The critical coupling of a finite-range well in three dimensions

(a) A particle in three dimensions has H = p² − λv, with ħ = 1, v = r³ for r < 1 and v = 0 beyond. Enclose the coupling λ₁ above which it has a negative level with angular momentum ℓ = 1.
(b) As in (a), with ℓ = 2.
(c) As in (a), with ℓ = 3.

Bounds are rounded outwards (lower ones down, upper ones up), and β is rounded up. Gaps and percentages come from the rounded numbers as printed.

(a) Writing ψ = rYf(r), with Y a spherical harmonic, makes f a radial function in 5 dimensions, with ∇²f = f″ + 4f′/r and weight r⁴. At zero energy f ∝ 1/r³ outside, so f′(1) = −3f(1). Let G invert f ↦ −∇²f; here Grⁿ = ((n + 5)/3 − rⁿ⁺²)/((n + 2)(n + 5)). Then 1/λ₁ is the top eigenvalue of the positive Birman–Schwinger operator K = Gv. The trace of K is (Gv)(0) = 1/15, so λ₁ ≥ 15.

For f > 0 and g = Kf, −∇²g = vf, so Barta's inequality and the Rayleigh quotient of g give inf f/g ≤ λ₁ ≤ ∫vfg/∫vg². Integrals use ∫rⁿ = 1/(n + 5) with the weight.

With f = 1, vf = r³ and g = (1/120)h, where h = 8 − 3r⁵.
  (8 − 3r⁵)(f/g − 15) = 45r⁵ ≥ 0
  ∫vfh = 1 − 3/13 = 10/13
  ∫vh² = 8 − 48/13 + 1/2 = 125/26
So λ₁ ≥ 15 and λ₁ ≤ 120·(10/13)/(125/26) = 96/5 = 19.2.

With f = 8 − 3r⁵, vf = 8r³ − 3r⁸ and g = (1/390)h, where h = 169 − 78r⁵ + 9r¹⁰.
  (13 − 3r⁵)²(f/g − 92/5) = 52/5 + 1326r⁵/5 − 828r¹⁰/5 = r⁵(1 − r)(828/5 + 828r/5 + 828r²/5 + 828r³/5 + 828r⁴/5) + 498r⁵/5 + 52/5 ≥ 0
  ∫vfh = 169 − 87 + 17 − 27/23 = 2250/23
  ∫vh² = 28561/8 − 2028 + 507 − 1404/23 + 81/28 = 2564375/1288
So λ₁ ≥ 92/5 = 18.4 and λ₁ ≤ 390·(2250/23)/(2564375/1288) = 78624/4103 < 19.16257.

By the trace, K's other eigenvalues are at most 1/15 − 4103/78624 ≤ 0.015 = β. This f has ∫vf² = 8 − 48/13 + 1/2 = 125/26, and Temple's inequality for K gives λ₁ ≥ (∫vfg − β∫vf²)/(∫vg² − β∫vfg) = (75/299 − 0.015·(125/26))/(102575/7836192 − 0.015·(75/299)) > 19.16090.

So 19.16090 ≤ λ₁ ≤ 19.16257, a gap of 0.0087% of λ₁ itself. Numerically (uncertified) λ₁ ≈ 19.161967. On the same scale the lower bounds 15.00000, 15.00000, 18.40000 and 19.16090 miss it by 22%, 22%, 4.0% and 0.0056%, and the upper bounds 19.20000 and 19.16257 by 0.20% and 0.0031%.

(b) Writing ψ = r²Yf(r), with Y a spherical harmonic, makes f a radial function in 7 dimensions, with ∇²f = f″ + 6f′/r and weight r⁶. At zero energy f ∝ 1/r⁵ outside, so f′(1) = −5f(1). Let G invert f ↦ −∇²f; here Grⁿ = ((n + 7)/5 − rⁿ⁺²)/((n + 2)(n + 7)). The trace of K is (Gv)(0) = 1/25, so λ₁ ≥ 25.

Integrals use ∫rⁿ = 1/(n + 7) with the weight.

With f = 1, vf = r³ and g = (1/50)h, where h = 2 − r⁵.
  (2 − r⁵)(f/g − 25) = 25r⁵ ≥ 0
  ∫vfh = 1/5 − 1/15 = 2/15
  ∫vh² = 2/5 − 4/15 + 1/20 = 11/60
So λ₁ ≥ 25 and λ₁ ≤ 50·(2/15)/(11/60) = 400/11 < 36.36364.

With f = 2 − r⁵, vf = 2r³ − r⁸ and g = (1/150)h, where h = 9 − 6r⁵ + r¹⁰.
  (3 − r⁵)²(f/g − 100/3) = 50r⁵ − 100r¹⁰/3 = r⁵(1 − r)(100/3 + 100r/3 + 100r²/3 + 100r³/3 + 100r⁴/3) + 50r⁵/3 ≥ 0
  ∫vfh = 9/5 − 7/5 + 2/5 − 1/25 = 19/25
  ∫vh² = 81/10 − 36/5 + 27/10 − 12/25 + 1/30 = 473/150
So λ₁ ≥ 100/3 > 33.33333 and λ₁ ≤ 150·(19/25)/(473/150) = 17100/473 < 36.15222.

With f = 9 − 6r⁵ + r¹⁰, vf = 9r³ − 6r⁸ + r¹³ and g = (1/300)h, where h = 76 − 54r⁵ + 12r¹⁰ − r¹⁵.
  (76 − 54r⁵ + 12r¹⁰ − r¹⁵)(f/g − 71/2) = 2 + 117r⁵ − 126r¹⁰ + 71r¹⁵/2 = r⁵(1 − r)[r³(1 − r)(87 + 355r/2 + 142r² + 213r³/2 + 71r⁴ + 71r⁵/2) + 7r³/2 + 181r²/2 + 181r/2 + 181/2] + 53r⁵/2 + 2 ≥ 0
  ∫vfh = 342/5 − 314/5 + 127/5 − 27/5 + 3/5 − 1/35 = 916/35
  ∫vh² = 2888/5 − 2736/5 + 237 − 1448/25 + 42/5 − 24/35 + 1/40 = 304107/1400
So λ₁ ≥ 71/2 = 35.5 and λ₁ ≤ 300·(916/35)/(304107/1400) < 36.14518.

By the trace, K's other eigenvalues are at most 1/25 − 101369/3664000 ≤ 0.013 = β. This f has ∫vf² = 81/10 − 36/5 + 27/10 − 12/25 + 1/30 = 473/150, and Temple's inequality for K gives λ₁ ≥ (∫vfg − β∫vf²)/(∫vg² − β∫vfg) = (229/2625 − 0.013·(473/150))/(101369/42000000 − 0.013·(229/2625)) > 36.14418.

So 36.14418 ≤ λ₁ ≤ 36.14518, a gap of 0.0028% of λ₁ itself. Numerically (uncertified) λ₁ ≈ 36.144912. On the same scale the lower bounds 25.00000, 25.00000, 33.33333, 35.50000 and 36.14418 miss it by 31%, 31%, 7.8%, 1.8% and 0.0020%, and the upper bounds 36.36364, 36.15222 and 36.14518 by 0.61%, 0.020% and 0.00074%.

(c) Writing ψ = r³Yf(r), with Y a spherical harmonic, makes f a radial function in 9 dimensions, with ∇²f = f″ + 8f′/r and weight r⁸. At zero energy f ∝ 1/r⁷ outside, so f′(1) = −7f(1). Let G invert f ↦ −∇²f; here Grⁿ = ((n + 9)/7 − rⁿ⁺²)/((n + 2)(n + 9)). The trace of K is (Gv)(0) = 1/35, so λ₁ ≥ 35.

Integrals use ∫rⁿ = 1/(n + 9) with the weight.

With f = 1, vf = r³ and g = (1/420)h, where h = 12 − 7r⁵.
  (12 − 7r⁵)(f/g − 35) = 245r⁵ ≥ 0
  ∫vfh = 1 − 7/17 = 10/17
  ∫vh² = 12 − 168/17 + 49/22 = 1625/374
So λ₁ ≥ 35 and λ₁ ≤ 420·(10/17)/(1625/374) = 3696/65 < 56.862.

With f = 12 − 7r⁵, vf = 12r³ − 7r⁸ and g = (1/1190)h, where h = 289 − 238r⁵ + 49r¹⁰.
  (17 − 7r⁵)²(f/g − 148/3) = 68/3 + 10234r⁵/3 − 7252r¹⁰/3 = r⁵(1 − r)(7252/3 + 7252r/3 + 7252r²/3 + 7252r³/3 + 7252r⁴/3) + 994r⁵ + 68/3 ≥ 0
  ∫vfh = 289 − 287 + 1127/11 − 343/27 = 27250/297
  ∫vh² = 83521/12 − 8092 + 42483/11 − 23324/27 + 2401/32 = 18450625/9504
So λ₁ ≥ 148/3 > 49.333 and λ₁ ≤ 1190·(27250/297)/(18450625/9504) < 56.241.

By the trace, K's other eigenvalues are at most 1/35 − 29521/1660288 ≤ 0.011 = β. This f has ∫vf² = 12 − 168/17 + 49/22 = 1625/374, and Temple's inequality for K gives λ₁ ≥ (∫vfg − β∫vf²)/(∫vg² − β∫vfg) = (2725/35343 − 0.011·(1625/374))/(738025/538344576 − 0.011·(2725/35343)) > 56.058.

So 56.058 ≤ λ₁ ≤ 56.241, a gap of 0.33% of λ₁ itself. Numerically (uncertified) λ₁ ≈ 56.2069. On the same scale the lower bounds 35.000, 35.000, 49.333 and 56.058 miss it by 38%, 38%, 12% and 0.26%, and the upper bounds 56.862 and 56.241 by 1.2% and 0.061%.